A sum of squares for a compass model in a field on a star with four arms

Each site has a spin ½ with Pauli matrices X, Y, Z, and a string is a product of these. Enclose the lowest eigenvalue E₀ of
  (a) H = −Z₁Z₂ − X₁X₃ − X₁X₄ − Y₁Y₅ − X₁ − X₂ − X₃ − X₄ − X₅
  (b) H = 2X₁X₂ + 2X₁X₃ + 2Z₁Z₄ + 2Y₁Y₅ − Y₁ − Y₂ − Y₃ − Y₄ − Y₅

Bounds are rounded outwards (lower ones down, upper ones up). Unless stated otherwise, percentages come from the rounded numbers as printed.

(a) Giving each term its own lowest eigenvalue, E₀ ≥ −9. The aim is to write the energy as a constant plus squares A†A, whose means cannot be negative. H is unchanged by the site permutation (3 4). Average the ground state over the group that this generates, and write ≃ between operators that then have equal means. Then H ≃ −Z₁Z₂ − 2X₁X₃ − Y₁Y₅ − X₁ − X₂ − 2X₃ − X₅. In A†A, two strings with real coefficients leave a cross term only if they commute, and a relative factor i reverses that. Take
  A₁ = 3 − 3X₅ + iY₁Z₅
    A₁†A₁ = 19 − 18X₅ − 6Y₁Y₅
  A₂ = 2 − 10Y₁Y₅ − 3iZ₁Y₅ + 2iX₁Z₂Y₅ − 6iZ₁X₄Y₅
    A₂†A₂ = 153 − 40Y₁Y₅ − 60X₁ − 40Z₁Z₂ − 120X₁X₄ + 36X₄ ≃ 153 − 40Y₁Y₅ − 60X₁ − 40Z₁Z₂ − 120X₁X₃ + 36X₃
  A₃ = 3Z₁Z₂ − X₂ − 3iZ₁Y₂
    A₃†A₃ = 19 − 18X₂ − 6Z₁Z₂
Let W = 10A₁†A₁ + 3A₂†A₂ + 10A₃†A₃, and compare it with the energy term by term:
operator | coefficient in W | in 180H
Z₁Z₂ | 3·(−40) + 10·(−6) = −180 | −180
X₁X₃ | 3·(−120) = −360 | −360
Y₁Y₅ | 10·(−6) + 3·(−40) = −180 | −180
X₁ | 3·(−60) = −180 | −180
X₂ | 10·(−18) = −180 | −180
X₃ | 3·36 = 108 | −360
X₅ | 10·(−18) = −180 | −180
1 | 10·19 + 3·153 + 10·19 = 839 | 0
So 180H ≃ W − 839 − 468X₃. As ⟨W⟩ ≥ 0 and no string's mean exceeds 1 in size, E₀ ≥ (−839 − 468)/180 = −1307/180 ≥ −7.2612.

For an upper bound, start from the state with X₁ = X₂ = X₃ = X₄ = X₅ = 1. With c = cos θ and s = sin θ, U = exp(iθG/2) has U†PU = cP + i·sPG if P anticommutes with G. Apply U in turn for
  G = Y₁Z₅, c₁ = 24/25, s₁ = −7/25
  G = Z₁Y₂, c₂ = 40/41, s₂ = 9/41
Only products of the fixed strings have nonzero means in the starting state, so ⟨Z₁Z₂⟩ = s₂ = 9/41, ⟨X₁X₃⟩ = ⟨X₁X₄⟩ = ⟨X₁⟩ = c₁c₂ = 192/205, ⟨Y₁Y₅⟩ = −s₁c₂ = 56/205, ⟨X₂⟩ = c₂ = 40/41, ⟨X₃⟩ = ⟨X₄⟩ = 1, ⟨X₅⟩ = c₁ = 24/25. This gives ⟨H⟩ = −9/41 − 192/205 − 192/205 − 56/205 − 192/205 − 40/41 − 1 − 1 − 24/25 = −7419/1025 ≤ −7.2380.

Hence −7.2612 ≤ E₀ ≤ −7.2380, a gap of 0.32% of the trial energy's depth below the spectrum's mean (at 0). Numerically (uncertified) E₀ ≈ −7.2426, so the lower bound has 80% of the slack. Of the unrounded lower bound's slack in the ground state, in shares rounded to add up, the squares in turn hold 30%, 40%, 30%, and the leftover terms 0%.

(b) Term by term, E₀ ≥ −13. H is unchanged by the site permutation (2 3). Average the ground state over the group that this generates, and write ≃ between operators that then have equal means. Then H ≃ 4X₁X₂ + 2Z₁Z₄ + 2Y₁Y₅ − Y₁ − 2Y₂ − Y₄ − Y₅. Take
  A₁ = 11 + 12X₁X₃ − 2Y₂ − 8iX₁Z₃ − 2iZ₁X₄ − 3X₂X₃
    A₁†A₁ = 346 + 264X₁X₃ − 44Y₂ − 66X₂X₃ − 48X₁Y₂X₃ − 192Y₃ − 48Y₁X₃X₄ − 72X₁X₂ + 48X₁X₂Y₃ ≃ 346 + 192X₁X₂ − 236Y₂ − 66X₂X₃ − 48Y₁X₂X₄
  A₂ = 2 + 2Y₁Y₅ − Y₅ − iZ₁X₂Y₅ − iZ₁X₃Y₅ + iX₁Z₄Y₅
    A₂†A₂ = 12 + 8Y₁Y₅ − 4Y₅ − 4Y₁ + 4X₁X₂ + 4X₁X₃ + 4Z₁Z₄ + 2X₂X₃ ≃ 12 + 8Y₁Y₅ − 4Y₅ − 4Y₁ + 8X₁X₂ + 4Z₁Z₄ + 2X₂X₃
  A₃ = 4 + X₁X₂ + X₁X₃ + 5Z₁Z₄ + 4iZ₁X₄
    A₃†A₃ = 59 + 8X₁X₂ + 8X₁X₃ + 40Z₁Z₄ + 2X₂X₃ + 8Y₁X₂X₄ + 8Y₁X₃X₄ − 40Y₄ ≃ 59 + 16X₁X₂ + 40Z₁Z₄ + 2X₂X₃ + 16Y₁X₂X₄ − 40Y₄
Let W = A₁†A₁ + 30A₂†A₂ + 3A₃†A₃:
operator | in W | in 120H
X₁X₂ | 192 + 30·8 + 3·16 = 480 | 480
Z₁Z₄ | 30·4 + 3·40 = 240 | 240
Y₁Y₅ | 30·8 = 240 | 240
Y₁ | 30·(−4) = −120 | −120
Y₂ | −236 | −240
Y₄ | 3·(−40) = −120 | −120
Y₅ | 30·(−4) = −120 | −120
X₂X₃ | −66 + 30·2 + 3·2 = 0 | 0
Y₁X₂X₄ | −48 + 3·16 = 0 | 0
1 | 346 + 30·12 + 3·59 = 883 | 0
So 120H ≃ W − 883 − 4Y₂. Thus E₀ ≥ (−883 − 4)/120 = −887/120 ≥ −7.3917.

For an upper bound, take these blocks side by side (unnormalized, with Z = 1 on ↑):
  (3 + i)|↑↑↑⟩ + (−2 + 5i)|↑↑↓⟩ + (−4 + i)|↑↓↑⟩ + (−2 − 6i)|↑↓↓⟩ + 6|↓↑↑⟩ + 4i|↓↑↓⟩ + (−4 + 3i)|↓↓↑⟩ + (−2 − 3i)|↓↓↓⟩ on sites 1, 3 and 4, with ⟨X₁⟩ = 79/93, ⟨Y₁⟩ = −28/93, ⟨Y₃⟩ = 55/93, ⟨Y₄⟩ = 85/93, ⟨X₁X₃⟩ = −68/93, ⟨Z₁Z₄⟩ = −37/93
  2|↑⟩ + (−2 + i)|↓⟩ on site 2, with ⟨X₂⟩ = −8/9, ⟨Y₂⟩ = 4/9
  |↑⟩ + i|↓⟩ on site 5, with ⟨Y₅⟩ = 1
A term's mean is the product of its parts' means in the blocks. This gives ⟨H⟩ = 2·(79/93)·(−8/9) + 2·(−68/93) + 2·(−37/93) + 2·(−28/93) + 28/93 − 4/9 − 55/93 − 85/93 − 1 = −5875/837 ≤ −7.0191.

Hence −7.3917 ≤ E₀ ≤ −7.0191, a gap of 5.3% of the trial energy's depth below the spectrum's mean (at 0). Numerically E₀ ≈ −7.2701, so the upper bound has 67% of the slack. The squares hold 33%, 53%, 5%, and the leftover terms 9%.